Cutting planes from counting electrons and coupling spins: 7 electrons in 6 orbitals of the radical cation of dinitrogen dioxide

N₂O₂⁺, the radical cation of dinitrogen dioxide (SMILES O=NN=O, with its heavy atoms numbered from the left). Bond lengths in Å: O1–N2, N3–O4 1.15; N2–N3 1.17. We keep 7 electrons in 6 localized ROHF/cc-pVDZ orbitals of the doublet, and freeze the other 22. Filled in the mean field: 1 = σ(O1–N2), 2 = π(O1–N2), 3 = π(N3–O4). Half filled: 4 = p(O1) − p(N2) − p(N3) + p(O4). Empty: 5 = p(O1) − p(N2) + p(N3) − p(O4), 6 = σ*(O1–N2).

H = Σ h_pq E_pq + ½ Σ (pq|rs)(E_pq E_rs − δ_qr E_ps), where E_pq = a_p†a_q + b_p†b_q, and a and b annihilate up and down electrons. Our bounds are for this finite model, defined by these rounded integrals, with h_pq = h_qp, (pq|rs) = (qp|rs) = (rs|pq) and all others zero. Repulsion integrals under 12 were replaced by their mean field. All energies are in millihartree.
h11 = −4876, h22 = −3705, h33 = −3022, h44 = −2988, h55 = −2967, h66 = −3167, h16 = 25, h23 = −131, h24 = −87, h25 = 212, h34 = 268, h35 = −62, h45 = −336
(11|11) = 941, (11|22) = 643, (11|33) = 264, (11|44) = 425, (11|55) = 469, (11|66) = 839, (22|22) = 565, (22|33) = 285, (22|44) = 408, (22|55) = 448, (22|66) = 620, (33|33) = 565, (33|44) = 408, (33|55) = 448, (33|66) = 260, (44|44) = 430, (44|55) = 418, (44|66) = 431, (55|55) = 494, (55|66) = 463, (66|66) = 821
(12|12) = 74, (14|14) = 15, (15|15) = 21, (16|16) = 198, (23|23) = 23, (24|24) = 120, (25|25) = 99, (26|26) = 37, (34|34) = 120, (35|35) = 99, (45|45) = 143, (46|46) = 19, (56|56) = 28
(11|16) = 13, (11|24) = 87, (11|25) = −64, (11|34) = −98, (11|35) = −20, (11|45) = 168, (22|23) = 12, (22|24) = 54, (22|25) = −52, (22|34) = −87, (22|45) = 135, (33|16) = −31, (33|23) = 12, (33|24) = −87, (33|34) = 54, (33|35) = 52, (33|45) = −135, (44|16) = 30, (44|24) = 16, (44|25) = 20, (44|34) = 16, (44|35) = −20, (55|16) = −45, (55|23) = 27, (55|24) = −38, (55|25) = −43, (55|34) = −38, (55|35) = 43, (66|16) = 48, (66|24) = 100, (66|25) = −39, (66|34) = −99, (66|35) = −23, (66|45) = 176
(12|14) = 15, (12|15) = −19, (12|46) = 31, (12|56) = 41, (14|26) = 18, (14|46) = 12, (15|26) = 26, (15|56) = −14, (16|23) = −35, (16|24) = 103, (16|25) = 100, (16|35) = −12, (16|45) = 29, (23|24) = −32, (23|25) = −31, (23|34) = −32, (23|35) = 31, (24|25) = 69, (24|34) = −30, (24|35) = −19, (24|45) = 80, (25|34) = 19, (25|45) = −20, (34|35) = −69, (34|45) = −80, (35|45) = −20, (46|56) = 19

How far can a lower bound on the energy E of the lowest doublet be raised by linear inequalities that can be derived by hand, with no new matrix conditions? The variational 2-RDM (two-electron reduced density matrix) lower bound, or bootstrap, is a semidefinite program. Its unknowns are the one- and two-body moments (expectation values), and it minimizes ⟨H⟩ under conditions that the true state meets. The moments that it finds, the minimizer, need not be those of any state. They can be taken real, and averaged over spin rotations and the changes of orbitals' signs that leave H unchanged. For an open shell, averaging over rotations makes the program smaller but the bound weaker. We start with the sum rules ⟨N⟩ = 7, ⟨E_pq N⟩ = 7⟨E_pq⟩ and ⟨S²⟩ = ¾, and with ⟨O†O⟩ ≥ 0 for every O that removes two electrons (the P condition), adds two (Q) or moves one (G). At each step we try several further conditions, and keep the cheapest that gains at least three quarters as much as the best.

For orbital 1, say, n1 = E11, m1 = 2 − n1, q1 = n1 − 1, S1 is its spin, and z1, s1 and d1 project on zero, single and double occupation. A configuration lists the number of electrons in each orbital. The upper bound comes from a truncated configuration-interaction (CI) trial state, here CISD (up to two electrons moved from 222100), at −17405.201. Its main configurations, with their weights rounded down, are 222100 93.2%, 221110 1.6%, 212110 1.6%, 220120 0.74%, 202120 0.65%, 112111 0.40%. We build several such states with the help of full CI, which is affordable here, and pick one with a small error. Full CI also guides the search, by showing how much is left to gain. Numbers are computed in floating point unless they are called proved. Proved bounds are rounded outwards. Unproved energies and gains can be off by 1 in their last digit, as we round them so that they add up. Working uses the printed numbers, an expectation value given without working uses the unrounded moments, and a 0 may be a small number rounded.

Step 1. P, Q and G give −17420.903, which leaves a gap of 15.702. We show a few of the moments, rounded, in units of 10⁻⁴. We mostly pick ones that differ a lot from the trial state's, or that a test below depends on.
moment | meaning | trial state | minimizer
d5 | orbital 5 doubly occupied | 148 | 300
d6 | σ*(O1–N2) doubly occupied | 31 | 66
m1n6 | holes in σ(O1–N2) times electrons in σ*(O1–N2) | 181 | 296
n5n6 | electrons in orbital 5 times electrons in σ*(O1–N2) | 42 | 237
S2·S6 | spin correlation of π(O1–N2) and σ*(O1–N2) | 14 | 36
E54² | a pair from orbital 4 to orbital 5 | −16 | −253
E61E52 | electrons from σ(O1–N2) to σ*(O1–N2) and from π(O1–N2) to orbital 5 | −1100 | −1355
Against the trial state, the minimizer changes the terms of H that move no electrons by +17.40. Among the others, it saves most on moving two electrons from σ(O1–N2) and π(O1–N2) to orbital 5 and σ*(O1–N2) (−6.43), then a pair from σ(O1–N2) to σ*(O1–N2) (−5.60), then a pair from π(N3–O4) to orbital 5 (−4.42).

To find the numbered tests, we scan thousands of simple inequalities at the minimizer, and pick a few that it breaks, favouring short ones with a large estimated gain.

(1) The spin of π(O1–N2) can couple to σ*(O1–N2) only while that holds one electron, and S2·S6 is −¾ in a singlet and ¼ in a triplet. So S2·S6 ≤ ¼ s6.
⟨¼ s6 − S2·S6⟩ = ¼(67) − 36 = −19.25, which is impossible. The trial state gives 3.3. Mixing in 19.25/22.55 ≈ 85% of the trial state would repair it, so alone it can close at most that much of the gap.

(2) An orbital that is empty or doubly occupied acts as a spin ½ (Anderson's pseudospin), which adding a pair flips. W = ¼[(n4 − 1)(n5 − 1) − (E45² + E54²)] is a product of the pseudospins of orbitals 4 and 5. It is ¼ or −¾ if neither is singly occupied, and otherwise 0. So W ≤ ¼(1 − s4).
⟨¼(1 − s4) − W⟩ = ⟨¼ + ¼ q4 − ¼ s4 − ¼ q4n5 + ½ E54²⟩ = 2500 + ¼(163) − ¼(9816) − ¼(87) + ½(−253) = −61.5, which is impossible. The trial state gives 35. So alone it can close at most 61.5/96.5 ≈ 64% of the gap.

(3) An odd number of electrons in σ(O1–N2), orbital 4 and σ*(O1–N2) leaves a net spin. With Y = m1 + q4 − n6 and T = S1 − S4 + S6, Y + 2Tz is odd, so its square is at least 1, and averaging over rotations gives 3Y² + 4T² ≥ 3.
⟨Y²⟩ = ⟨1 + m1 + n6 + 2 z1 − s4 + 2 d6 + 2 m1q4 − 2 m1n6 − 2 q4n6⟩ = 10000 + 185 + 198 + 2(47) − 9816 + 2(66) + 2(8) − 2(296) − 2(12) = 193
⟨T²⟩ = ⟨¾ s1 + ¾ s4 + ¾ s6 − 2 S1·S4 + 2 S1·S6 − 2 S4·S6⟩ = ¾(92) + ¾(9816) + ¾(67) − 2(36) + 2(−52) − 2(32) ≈ 7241
⟨3Y² + 4T² − 3⟩ = 3(193) + 4(7241) − 30000 = −457, which is impossible. The trial state gives 156. So alone it can close at most 457/613 ≈ 75% of the gap.

A triangle inequality says that the probabilities of an occupation pattern on three spin orbitals and of its opposite have a nonnegative sum.
A condition's cost is its number of Lagrange multipliers: one for an equation or inequality, and r(r + 1)/2 for each spin block with r rows, which makes 2034 for P, Q and G. Its gain is the rise in the bound when we add it and solve again.
condition | cost | gain
(1) alone | 1 | 0.299
(2) alone | 1 | 0.502
(3) alone | 1 | 0.374
(1) for every choice of orbitals | 30 | 0.566
(2) for every choice of orbitals | 30 | 0.502
(3) for every choice of orbitals | 60 | 0.654
all triangle inequalities | 440 | 0.963
We keep all triangle inequalities, and the gap falls to 14.739.

Step 2. The unit is now 10⁻³.
moment | meaning | trial state | minimizer
d5 | orbital 5 doubly occupied | 15 | 29
m3n5 | holes in π(N3–O4) times electrons in orbital 5 | 55 | 80
n5n6 | electrons in orbital 5 times electrons in σ*(O1–N2) | 4 | 24
S1·S5 | spin correlation of σ(O1–N2) and orbital 5 | 1 | 4
E61E52 | electrons from σ(O1–N2) to σ*(O1–N2) and from π(O1–N2) to orbital 5 | −110 | −134

(4) An odd number of electrons in orbitals 2, 3, 4 and 5 leaves a net spin. With Y = m2 + m3 − q4 − n5 and T = S2 + S3 + S4 + S5, Y + 2Tz is odd, so 3Y² + 4T² ≥ 3.
⟨Y²⟩ = ⟨1 + m2 + m3 + n5 + 2 z2 + 2 z3 − s4 + 2 d5 + 2 m2m3 − 2 m2q4 − 2 m2n5 − 2 m3q4 − 2 m3n5 + 2 q4n5⟩ = 1000 + 51 + 50 + 83 + 2(16) + 2(17) − 983 + 2(29) + 2(13) − 2(12) − 2(77) − 2(14) − 2(80) + 2(10) = 5
⟨T²⟩ = ⟨¾ s2 + ¾ s3 + ¾ s4 + ¾ s5 + 2 S2·S3 + 2 S2·S4 + 2 S2·S5 + 2 S3·S4 + 2 S3·S5 + 2 S4·S5⟩ = ¾(19) + ¾(16) + ¾(983) + ¾(26) + 2(2) + 2(−4) + 2(−1) + 2(−6) + 2(0) + 2(−15) = 735
⟨3Y² + 4T² − 3⟩ = 3(5) + 4(735) − 3000 = −45, which is impossible. The trial state gives 10.6. So alone it can close at most 45/55.6 ≈ 81% of the gap.

(5) W = S1·S6 − 3 S1·S5 vanishes unless σ(O1–N2) has an unpaired electron. If only orbital 6 has one too, W ≥ −¾, and if only 5 has, W ≥ −¾. If both have, W is −½ in the quartet and ½ ± ½√13 in the doublets. So, rounding down, W ≥ −(11/8) s1.
⟨(11/8) s1 + S1·S6 − 3 S1·S5⟩ = (11/8)(9) + (−5) − 3(4) ≈ −4.6, which is impossible. The trial state gives 2.5. So alone it can close at most 4.6/7.1 ≈ 65% of the gap.

condition | cost | gain
(4) alone | 1 | 0.241
(5) alone | 1 | 0.164
(4) and (5) | 2 | 0.360
(1) for every choice of orbitals | 30 | 0.547
(3) for every choice of orbitals | 60 | 0.000
(5) for every choice of orbitals | 120 | 0.347
The last addition has cut the gain of (3) for every choice of orbitals from 0.654 to 0.000. We keep (1) for every choice of orbitals, and the gap falls to 14.192.

Step 3. The unit is now 10⁻⁴.
moment | meaning | trial state | minimizer
d5 | orbital 5 doubly occupied | 148 | 284
z1 | σ(O1–N2) empty | 28 | 40
m1n6 | holes in σ(O1–N2) times electrons in σ*(O1–N2) | 181 | 272
n5n6 | electrons in orbital 5 times electrons in σ*(O1–N2) | 42 | 213
E61E52 | electrons from σ(O1–N2) to σ*(O1–N2) and from π(O1–N2) to orbital 5 | −1100 | −1347

(6) X = n6 − m1, the electrons in σ(O1–N2) and σ*(O1–N2) less 2, takes integer values, so X² ≥ X.
⟨X⟩ = ⟨n6 − m1⟩ = 212 − 172 = 40
⟨X²⟩ = ⟨m1 + n6 + 2 z1 + 2 d6 − 2 m1n6⟩ = 172 + 212 + 2(40) + 2(53) − 2(272) = 26
⟨½X(X − 1)⟩ = ½(26) − ½(40) = −7, which is impossible. The trial state gives 3.9. So alone it can close at most 7/10.9 ≈ 64% of the gap.

condition | cost | gain
(6) alone | 1 | 0.035
(4) and (5) | 2 | 0.157
(6) for every choice of orbitals | 15 | 0.035
(5) for every choice of orbitals | 120 | 0.000
We keep (4) and (5), and the gap falls to 14.035.

One more scan finds no promising inequality that differs much from the earlier tests, so we stop.

Erdahl's T1 condition is ⟨O†O + OO†⟩ ≥ 0 for any sum O of products of three annihilators. The three-body terms cancel. T2 is like T1, but for products of a creator followed by two annihilators. T2′ extends T2 by letting each of its two squares add its own single annihilators, on any of the same orbitals, to O.
These three additions cost 472, and close 11% of the gap. Leaving out each addition in turn would lose 1.094, 0.344 and 0.157. For comparison, P, Q and G would leave 5.943 with all of T1 at a cost of 2695, or 2.924 with all of T2′ at a cost of 30201. On top of all of T2′, our inequalities would add next to nothing.

For the member of the multiplet with Sz = S, which S₊ annihilates, instead of the average over rotations, P, Q and G alone would cost 5772 and leave an energy gap of 7.839.

For the conditions that we kept, the Lagrange multipliers write H as a constant plus terms with nonnegative expectation values (a sum-of-squares certificate, too long to print). Rounding them and the trial state, checking in exact arithmetic and rounding the result outwards proves −17419.236 ≤ E ≤ −17405.200.
Evaluating the certificate in the trial state shows where the remaining gap is, rounded so as to add up: 1.267 in P, 3.857 in Q, 8.425 in G, 0.168 in all triangle inequalities, 0.188 in (1) for every choice of orbitals and 0.130 in (4) and (5). Full CI gives −17407.493, so 2.292 of the gap is the trial state's own error.